Density-matrix conditions for two tetrahedra that share a corner in the Hubbard model

The seven sites have one orbital each, and the 12 bonds are 1–2–3–4, 5–6–7, 1–3, 1–4, 1–5, 1–6, 1–7, 2–4 and 5–7. The Hamiltonian is H = −t Σ hᵢⱼ + U Σ nᵢ↑nᵢ↓, where hᵢⱼ = Σσ (c†ᵢσ cⱼσ + h.c.) hops along a bond. Here t = −1 and U = 8, so energies are in units of |t|.

We bound E₀, the lowest energy of this finite lattice model with nine electrons and any spin, by minimizing ⟨H⟩ under conditions that every two-electron density matrix obeys. The dual solutions are verified in interval arithmetic.

Bounds are rounded outwards (lower ones down, upper ones up). Gaps, gains and their percentages come from the printed numbers.

The one-electron levels are −1.646, −1 (four times), 2 and 3.646, so nine free electrons leave an open shell, with seven in the four orbitals at −1. The best determinant found gives E₀ ≤ 10.611 and a Lanczos vector of spin 1/2 over 735 determinants gives E₀ ≤ 9.170, a correlation energy of 1.441.

Averaged over spin rotations and the 72 permutations of the sites that preserve H, the one- and two-electron density matrices have 49 distinct entries, which fix ⟨H⟩ and are tied by ⟨Σnᵢ⟩ = 9 and ⟨c†c(Σnᵢ − 9)⟩ = 0. Condition D asks for ⟨A†A⟩ ≥ 0 for every combination A of products cc, which gives blocks of 28 singlet and 21 triplet pairs. Alone, it lets all 36 electron pairs take the ground state of two electrons with the one-body terms divided by 8. That energy is at least −0.3146 for a singlet and −0.3308 for a triplet, so E₀ ≥ 36×(−0.3308) = −11.9088. This puts 4.50 electrons in one orbital.

Q does the same for c†c†, and G for c†c less a constant, with 49 charge and 49 spin operators. T1 and T2 ask for ⟨A†A + AA†⟩ ≥ 0 with A made of ccc or of c†cc, in which three-electron terms cancel; T2 has 343 spin-½ and 147 spin-3/2 operators. Symmetry splits the blocks further.

conditions | largest block | seconds | E₀ ≥ | gap/correlation energy
DQ | 11 | 0.06 | 6.840 | 162%
DG | 15 | 0.1 | 6.350 | 196%
DQG | 15 | 0.1 | 8.258 | 63%
DQG + T1 | 30 | 0.2 | 8.398 | 54%
DQG + T2 terms within a bond | 24 | 0.1 | 8.264 | 63%
DQG + T2 terms on any two sites | 39 | 0.2 | 8.283 | 62%
DQG + T1 + T2 | 93 | 0.8 | 8.708 | 32%
DQG at Sᶻ = ½, without the spin average | 29 | 0.3 | 8.663 | 35%

The optima found violate the missing conditions by these lowest eigenvalues, for A with a unit vector of coefficients over distinct products of spin orbitals.

optimum | Q (singlet, triplet) | G (charge, spin) | T1 (spin ½, 3/2) | T2 (spin ½, 3/2)
D | −3.5, −1.2 | −9.8, −1.7 | −3.5, −1.2 | −7.6, −1.7
DQ | imposed | −0.14, −0.38 | −0.11, −0.060 | −0.39, −0.40
DG | −0.18, −0.0091 | imposed | −0.15, −0.0056 | −0.21, −0.068
DQG | imposed | imposed | −0.044, −0.048 | −0.053, −0.046
DQG + T1 | imposed | imposed | imposed | −0.042, −0.038

A most violated T2 operator at the DQG optimum has 2%, 65% and 33% of its weight on one, two and three sites. Of the 0.450 that T1 and T2 gain together, T1 alone brings 31% and T2 within bonds 1%. Taking one block out of DQG lowers its unrounded bound by 1.907 for Q's singlets, 0.591 for G's spin block, 0.106 for D's singlets, 0.074 for G's charge block and 0.006 for Q's triplets, and by under 0.001 for D's triplets. Some of the uncertified optimal moments compare with the symmetry-averaged trial state's as follows.

moment | DQ | DQG | all five | trial state
⟨n₁⟩ | 1.327 | 1.364 | 1.356 | 1.400
⟨n₂⟩ | 1.279 | 1.273 | 1.274 | 1.267
⟨n₁↑n₁↓⟩ | 0.331 | 0.383 | 0.383 | 0.434
⟨n₂↑n₂↓⟩ | 0.282 | 0.289 | 0.294 | 0.292
⟨h₁₂⟩ | −0.677 | −0.652 | −0.642 | −0.654
⟨h₂₃⟩ | −0.882 | −0.793 | −0.773 | −0.730
⟨S₁·S₂⟩ | −0.156 | −0.079 | −0.090 | −0.072
⟨S₂·S₃⟩ | −0.302 | −0.211 | −0.163 | −0.153
natural occupation 4 | 1.720 | 1.669 | 1.661 | 1.632
natural occupation 5 | 1.720 | 1.669 | 1.661 | 1.632
natural occupation 6 | 0.121 | 0.252 | 0.285 | 0.326

As the electron number N varies, the first three rungs give these lower bounds. A dash marks a correlation energy that is too small to divide by.

N | best determinant | trial spin | E₀ ≤ | DQ | DG | DQG | last gap/correlation energy
5 | −5.645 | 5/2 | −5.645 | −5.646 | −5.646 | −5.646 | –
6 | −4.033 | 0 | −4.622 | −5.636 | −5.312 | −5.172 | 93%
7 | −1.939 | 1/2 | −2.481 | −4.338 | −3.299 | −3.103 | 115%
8 | 4.140 | 1 | 3.154 | 0.506 | 0.877 | 2.067 | 110%
9 | 10.611 | 1/2 | 9.170 | 6.840 | 6.350 | 8.258 | 63%
10 | 17.094 | 0 | 15.179 | 14.109 | 13.099 | 15.093 | 4.5%
11 | 24.907 | 1/2 | 24.012 | 23.574 | 21.270 | 23.953 | 6.6%